Ground state of 23 particles with the Yukawa repulsion exp(−r)/r in a 2D harmonic trap

23 identical classical particles move in 2 dimensions, each with the energy U = ρ²/2 at distance ρ from the centre. Each of the 253 pairs adds v = exp(−r)/r, with r the straight-line distance. Enclose the lowest energy E₀ over all configurations.

Bounds are rounded outwards (lower ones down, upper ones up). Gaps come from the printed bounds.

The tangent in r² at r = 2.08 gives v ≥ 0.15255 − 0.02138r² (rounded outwards). As Σ_pairs r² ≤ 23 Σρ², each particle is left with U − 0.49174ρ² ≥ 0, and E₀ ≥ 38.5. A regular 23-gon at ρ = 1.88 has the distances 0.512, 1.014, 1.498, 1.954, 2.373, 2.748, 3.072, 3.338, 3.543, 3.681, 3.751. Unrounded, they give v = 1.171, 0.3574, 0.1493, 0.07256, 0.03928, 0.02331, 0.01508, 0.01063, 0.008165, 0.006842, 0.006262, with U = 1.7672, so E₀ ≤ 83.5.

The best of 600 numerical descents (one mirror line), with its particles grouped by ρ, and with distances and energies from the unrounded positions:
particles | ρ | azimuths φ (°) | nearest r | ΣU | Σv within
3 | 0.48 to 0.5 | 90 210 330 | 0.84 to 0.85 | 0.3697 | 1.4769
8 | 1.14 to 1.33 | 17 61 107 150 194 240 284 330 | 0.84 to 0.93 | 6.2899 | 4.4135
12 | 2.06 to 2.22 | 0 30 59 89 122 150 179 212 242 271 301 330 | 0.9 to 1.01 | 27.1473 | 4.6470
Pairs between rows add 6.3225 (1 with 2), 2.2392 (1 with 3), 10.1053 (2 with 3). The total, verified and rounded up, gives E₀ ≤ 63.012.

Let K(x, x′) = Σ_m K_m(ρ, ρ′) cos m(φ − φ′). If each K_m is a positive semidefinite form in a few functions of ρ, then Σ_ij K, with i = j included, is a sum of squares. Subtracting it and sharing the one-body terms among the pairs gives E₀ ≥ 253 min [v − 2K(x, x′) + W(x) + W(x′)] with W = [U − K(x, x)]/22. With functions adapted to the trial configuration above, a semidefinite program picks K at sampled positions, and the minimum is then bounded rigorously on small cells, and far out by the growth of U. Its dual, the relaxed optimum, is a pair distribution that no configuration need have. The table gives its (uncertified) particle count and mean ρ in zones cut midway between the rows above. Gaps are relative to 23a|v′(a)| = 19.4, with a = 0.910 the median nearest distance.
functions for m = 0, 1, … | relaxed optimum | lower bound | gap | seconds
3 2 1 1 1 | 0.36 at 0.57, 15.68 at 1.19, 6.96 at 2.1 | 51.3 | 60% | 6.4
4 3 2 2 2 1 1 | 5.28 at 0.69, 3.14 at 1.33, 14.58 at 1.91 | 58.79 | 22% | 7.3
6 4 4 3 3 3 2 2 1 1 1 | 1.8 at 0.38, 8.84 at 1.15, 12.36 at 2.08 | 62.279 | 3.8% | 9.2
8 6 6 5 5 4 4 4 3 3 2 2 2 1 1 1 | 3.13 at 0.52, 7.84 at 1.26, 12.03 at 2.12 | 62.879 | 0.69% | 16
10 9 8 8 7 7 6 6 5 5 5 4 4 3 3 2 2 2 2 1 1 1 | 2.88 at 0.49, 8.12 at 1.25, 12 at 2.12 | 62.933 | 0.41% | 35

A harmonic costs nothing on a thin ring where its own sum vanishes. On the trial's largest row, the unrounded angles give Σ_ij cos m(φ − φ′) = 0.01, 0.001, 0.06, 0.1, 0.03, 1×10⁻⁵, 0.05, 0.37, 0.41, 0.002, 1.17, 137, 2.19, 0.14 for m = 1 to 14. Of the best kernel's gap of 0.079 (with shares from unrounded values), 22% is the trial's Σ_ij K, led by m = 8 (5%), m = 4 (4%) and m = 12 (4%). Passing from sampled positions to whole cells loses 47%, and the rest is pairs above the minimum.

The number n of particles with ρ < 0.8125 is 3 in the trial and 2.88 in the best kernel's relaxed optimum. Once n is fixed, pairs with two, one or no particles there can have separate minima. For n = 3 a new kernel gives 3 × 0.251688 + 60 × 0.248802 + 190 × 0.24869 ≥ 62.934. One more kernel is made for n = 0 to 2 together and one for n = 4 to 23 together (180 s in all), and each n takes the best bound from any kernel, the earlier ones included:
n | E, at least
0 | 63.028
1 | 63.002
2 | 62.958
3 | 62.934
4 | 62.961
5 | 63.026
6 to 23 | 63.093
Bounds above 63.012 rule out all but n = 1 to 4 for a ground state. In all, 62.934 ≤ E₀ ≤ 63.012, a gap of 0.40% against the tangent's 126%.